Young-diagram inequalities for the SU(3) Lieb ladder

For each n ∈ ℤ, the sites aₙ, bₙ, cₙ, dₙ and fₙ have three states (colours), P swaps two sites, and

H = Σₙ [P(aₙ, dₙ) + P(dₙ, aₙ₊₁) + P(cₙ, fₙ) + P(fₙ, cₙ₊₁) + P(aₙ, bₙ) + P(bₙ, cₙ)].

Bound the ground-state energy per cell, e, in exact rationals.

Bounds and percentage ranges are rounded outwards (lower ends down, upper ends up), but values after ≈ are rounded to the nearest. The gap and percentages come from the printed bounds.

Averaged over n, let x = ⟨P(aₙ, dₙ) + P(cₙ, fₙ) + P(dₙ, aₙ₊₁) + P(fₙ, cₙ₊₁)⟩/4 and y = ⟨P(aₙ, bₙ) + P(bₙ, cₙ)⟩/2, so that e = 4x + 2y. A block here is two groups of sites, with one coupling inside each and one between them. The sum P(A) of all swaps in a group equals Σ(column − row) over the boxes of its Young diagram, which has at most three rows and is written by row lengths. The swaps across are P(A; B) = P(A ∪ B) − P(A) − P(B), and α⊗β → γ gives the diagrams of A, B and A ∪ B. A block's lowest level, averaged over its images under the lattice's symmetries, is a linear inequality on the means, and a linear program combines these.

Single bonds give x ≥ −1 and y ≥ −1, so e ≥ −4 − 2 = −6. Such blocks of three gain nothing in x and y alone.

Blocks of four sites:
- P(d₁, b₂, d₂; a₂) is least for [21]⊗[1] → [211], at −2 − 0 = −2, so 2x + y ≥ −2 (the last optimum had −3).
Then e = 2(2x + y) ≥ −4. An optimal point is x = −1, y = 0. Such blocks of five or six gain nothing in x and y alone.

All two-group blocks of up to six among seven consecutive sites (ordered a₁, b₁, c₁, d₁, f₁, a₂, …), with 13 unknowns, stay at −4.

From above, take products of antisymmetrized blocks. A swap is −1 inside one, and between blocks its mean is the chance of equal colours. Periods of 1 and 2 cells were searched.
- Single sites, repeated every cell: give colour 1 to a₁, c₁ and colour 2 to b₁, d₁, f₁. Then x = 0 and y = 0, so e ≤ 0.
- Pairs, repeated every two cells: antisymmetrize b₁c₁ in colours {1, 2}, d₁a₂ in colours {2, 3}, b₂c₂ in colours {1, 2} and d₂a₃ in colours {1, 3}; give colour 3 to f₁, f₂. Then x = (4×0 − 2×1 + 2×1/4)/8 = −3/16 and y = (2×1/4 − 2×1)/4 = −3/8, so e ≤ −3/2 = −1.5.
- Up to three sites, repeated every two cells: antisymmetrize a₁b₁d₁ in a singlet, c₁f₁ in colours {1, 2}, a₂b₂d₂ in a singlet and c₂f₂ in colours {1, 3}. Then x = (−4×1 + 2×1/3 + 2×1/4)/8 = −17/48 and y = (−2×1 + 2×1/3)/4 = −1/3, so e ≤ −25/12 ≈ −2.0833.

Numerically, weighted clusters of 9 sites certify e ≥ −3.734 (0.1 s for the best cluster tried), and a matrix-product state of bond dimension 32 certifies e ≤ −3.240 (5 s). The gap between the rational bounds −4 and −25/12 is 1.92, about 37% of the best upper bound's depth below the infinite-temperature energy of 2. By the numerical bounds, the rational lower bound's own error is 13 to 40% of that gap.

The matrix-product state has x = −0.510 and y = −0.601 (uncertified).

With coupling J on the y bonds, e = 4x + 2Jy. The inequalities above give:

J | optimal x, y | e ≥
0 to 1 | −1, 0 | −4
1 to 4 | −1/2, −1 | −2 − 2J